Exactly solvable pieces for the spin-1 Heisenberg model on a modulated diamond lattice, J = (2/3, 1, 1, 3/4)

Spins 1 sit on an infinite diamond lattice with a periodic pattern of couplings. Its 3D cell has eight sites (A1, A2, B1 to B4, C1, C2), and C2(0,0,1) is C2 shifted by (0,0,1) cells. Each cell's 16 bonds form four symmetry classes:
class 1, J₁ = 2/3: A1–B1, A1–B2, A2–B3, A2–B4 (making three-site paths)
class 2, J₂ = 1: B1–C2(0,0,1), B2–C2(1,−1,1), B3–C1, B4–C1(1,−1,0) (making three-site paths)
class 3, J₃ = 1: B1–C1, B2–C1(1,0,0), B3–C2, B4–C2(0,−1,0) (making three-site paths)
class 4, J₄ = 3/4: A1–B3(1,0,1), A1–B4(0,0,1), A2–B1(0,−1,0), A2–B2 (making three-site paths)
H = Σ J Sᵢ·Sⱼ counts each bond once, with ħ = 1. Bound the ground-state energy per site, e.

Decimal bounds are rounded outwards (lower ones down, upper ones up). Gaps and percentages come from the printed numbers.

Let cₖ be the mean of ⟨S·S⟩ over class k. The classes have 1/2, 1/2, 1/2 and 1/2 bonds per site, so e = (1/3)c₁ + (1/2)c₂ + (1/2)c₃ + (3/8)c₄. An operator inequality on a small piece, averaged over its symmetry copies, constrains c₁, c₂, c₃ and c₄ in any state. Minimizing e under such constraints gives a lower bound. A piece's sites are numbered as listed, and a sum of spins shares its letter with its quantum number.

Single bonds allow −2 ≤ c₁, c₂, c₃, c₄ ≤ 1, so e ≥ −41/12, with the optimum c = (−2, −2, −2, −2).

Stars.
(a) On the three-arm star {B1, C1, A2(0,1,0), C2(0,0,1)}, K = S₂+S₃+S₄ and T = S₁+K give S₁·K = (1/2)T(T+1) − (1/2)K(K+1) − 1, with minimum −4 at (K, T) = (3, 2) (next −3 at (2, 1), then −2 at (1, 0)). Its bonds 1–4 (class 2), 1–2 (class 3) and 1–3 (class 4) give c₂ + c₃ + c₄ ≥ −4, which the last optimum's −6 violates.
(b) On the four-arm star {A1, B1, B2, B4(0,0,1), B3(1,0,1)}, K = S₂+S₃+S₄+S₅ and T = S₁+K give S₁·K = (1/2)T(T+1) − (1/2)K(K+1) − 1, with minimum −5 at (K, T) = (4, 3) (next −4 at (3, 2), then −3 at (2, 1)). Its bonds 1–2, 1–3 (class 1) and 1–4, 1–5 (class 4) give 2c₁ + 2c₄ ≥ −5, which the last optimum's −8 violates.
(c) The four-arm star {C1, B1, B3, B2(−1,0,0), B4(−1,1,0)} has the levels of (b). Its bonds 1–3, 1–5 (class 2) and 1–2, 1–4 (class 3) give 2c₂ + 2c₃ ≥ −5, which the last optimum's −8 violates.
By (a), (b) and (c), e = (1/24)(c₂ + c₃ + c₄) + (1/6)(2c₁ + 2c₄) + (11/48)(2c₂ + 2c₃) ≥ −1/6 − 5/6 − 55/48 = −103/48, now at c = (−1, −3/2, −1, −3/2).

Trial states give upper bounds.
Put B1, B2, B3 and B4 down and A1, A2, C1 and C2 up in every cell. Then 4 of 4, 4 of 4, 4 of 4 and 4 of 4 bonds are antiparallel, so c = (−1, −1, −1, −1) and e ≤ −41/24 < −1.7083.
On each antiparallel bond, with i up and j down, now apply exp(−2iθ SˣᵢSʸⱼ), and write s = sin θ, u = cos θ. These gates commute, and a partner of spin S shortens a site's mean spin by u^(2S). Summing 2S over a site's partners gives m = 8. With g = uᵐ⁻¹, a gated bond's ⟨S·S⟩ is multiplied by gᵢgⱼ + s(gᵢ + gⱼ):
  c₁ = −u¹⁴ − 2su⁷
  c₂ = −u¹⁴ − 2su⁷
  c₃ = −u¹⁴ − 2su⁷
  c₄ = −u¹⁴ − 2su⁷
At s = 0.13, c ≈ (−1.1325, −1.1325, −1.1325, −1.1325) and e ≤ −1.9346.

Each row keeps the pieces above it, except in the last column. Gaps run from the exact fractions above to the −1.9346 of the gated state, relative to its magnitude.
pieces added | inequalities kept for these pieces (the strongest for each left side) | e ≥ | gap | e ≥ from these and single bonds
single bonds | 8 | −3.4167 | 77% | −3.4167
stars | 19 | −2.1459 | 11% | −2.1459
Of the inequalities kept in all rows together, 16 aren't printed above, as no bound in the table needs them.

So −2.1459 ≤ e ≤ −1.9346. The gated state leaves slack 0.6025 in (a), 0.4700 in (b) and 0.4700 in (c). Multiplied by 1/24, 1/6 and 11/48, that is 12%, 37% and 51% of the gap of 0.2113. With e ≤ −1.9346, the inequalities above force c₁ ≤ −0.366; c₂ ≤ −0.039; c₃ ≤ −0.039; −1.961 ≤ c₄ ≤ −0.047.

Varying J₄ alone also uses:
  c₁ + 2c₄ ≥ −4, from equal weights on the three-arm star {A1, B1, B4(0,0,1), B3(1,0,1)}
  c₁ + c₂ + c₃ ≥ −4, from equal weights on the three-arm star {B1, A1, C1, C2(0,0,1)}
The bound is then a broken line:
J₄ | optimal c | e ≥
0 to 2/3 | (−3/2, −3/2, −1, −1) | −7/4 − (1/2)J₄
2/3 to 2 | (−1, −3/2, −1, −3/2) | −19/12 − (3/4)J₄